Three different atoms in a one-dimensional trap

Atoms A, B and C of masses 1, 3 and 6 move on a continuous line, each in a harmonic trap with ħ = ω = 1. Pairs repel by gδ(x − x′), with g(AB) = 10, g(AC) = 10 and g(BC) = 10. E is the lowest level of even parity of the internal motion, without the centre of mass's ½.

Bounds are rounded outwards (lower ones down, upper ones up). Gaps come from the printed numbers.

In mass-scaled coordinates this is a plane oscillator, where a pair of reduced mass μ makes a δ line of strength γ = g√μ: 10√(3/4) = 8.6603 for AB, 10√(6/7) = 9.2582 for AC and 10√2 = 14.142 for BC. Each ordering fills a wedge of angle φ, with cos²φ = (3/4) × (6/7)/1² = 9/14 (36.70°) for BAC, cos²φ = (3/4) × 2/3² = 1/6 (65.91°) for ABC and cos²φ = (6/7) × 2/6² = 1/21 (77.40°) for ACB. Free levels are 1, 3, 3, 3, 5, 5, 5, 5, …, and hard cores on all three pairs give 1 + 180°/77.40° in ACB, so 1 ≤ E ≤ 3.326.

In the free state with (0, 0) quanta along and across AB, √π V = 8.6603 + 9.2582 + 14.142 ≈ 32.061, so first order estimates 1 + 32.061/√π = 19.088, beyond even the hard-core value.

Weinstein weakens each line by letting it act on only n Hermite modes. With G their free resolvent, each negative eigenvalue of 1/γ + G(ε) is a level lifted above ε. Take ε = 2.43 and the mode exp(−x²/2), which leaves 1.93 for the motion across. On one line G = Γ(−0.715)/2Γ(−0.215) = 0.4018. Between lines √π G = Σⱼ C(2j, j) 4⁻ʲ cos²ʲφ/(2j + 1 − ε):
AB and AC: −1/1.43 + (9/28)/0.57 + (243/1568)/2.57 + 0.0830/4.57 + 0.0467/6.57 + …, so the whole series gives G = −0.0246
AB and BC: −1/1.43 + (1/12)/0.57 + (1/96)/2.57 + (5/3456)/4.57 + 0.000211/6.57 + …, so G = −0.3096
AC and BC: −1/1.43 + (1/42)/0.57 + (1/1176)/2.57 + 3.37×10⁻⁵/4.57 + 1.41×10⁻⁶/6.57 + …, so G = −0.3708.
On AB, AC and BC, 1/γ + G = [[0.1155 + 0.4018, −0.0246, −0.3096], [−0.0246, 0.1080 + 0.4018, −0.3708], [−0.3096, −0.3708, 0.0707 + 0.4018]], with eigenvalues −0.0025, 0.538 and 0.964. Of one free level under 2.43, none can stay, so E ≥ 2.43. At 2.48, [[0.581, 0.020, −0.288], [0.020, 0.573, −0.355], [−0.288, −0.355, 0.536]] lifts zero of one, too few.

Rayleigh–Ritz with polynomials in each wedge's polar coordinates gives upper bounds. Gaps are relative to the shift from 1, about 2.20.
n | trial functions | lower | upper | gap | time
1 | hard cores | 2.43 | 3.33 | 41% | 0.12 s
2 | 19 | 3.167 | 3.213 | 2.1% | 0.14 s
4 | 61 | 3.1961 | 3.1990 | 0.13% | 0.17 s
8 | 127 | 3.19843 | 3.19893 | 0.023% | 0.26 s
16 | 271 | 3.19881 | 3.19892 | 0.0050% | 0.53 s
32 | 433 | 3.198892 | 3.198920 | 0.0013% | 1.3 s
So 3.198892 ≤ E ≤ 3.198920. Eight modes give 2.653 without AB (whose trial ⟨V⟩ is 0.006), 2.491 without AC (whose trial ⟨V⟩ is 0.069) and 2.179 without BC (whose trial ⟨V⟩ is 0.060).

The same methods enclose the other low levels of this symmetry.
level | free | bounds (lower at n = 8) | all cores hard
second | 3 | [3.586824, 3.586902] | 1 + 180°/65.91° ≈ 3.731 in ABC
third | 3 | [5.1620, 5.1641] | 3 + 180°/77.40° ≈ 5.326 in ACB
fourth | 3 | [5.357132, 5.357155] | 1 + 360°/77.40° ≈ 5.651 in ACB
fifth | 5 | [5.55349, 5.55376] | 3 + 180°/65.91° ≈ 5.731 in ABC
sixth | 5 | [5.643667, 5.643708] | 1 + 180°/36.70° ≈ 5.905 in BAC

Scaling all couplings:
g(AB), g(AC), g(BC) | lower at n = 16 | upper
1, 1, 1 | 2.14629 | 2.14661
5, 5, 5 | 3.05711 | 3.05733
20, 20, 20 | 3.263789 | 3.263856
100, 100, 100 | 3.313462 | 3.313504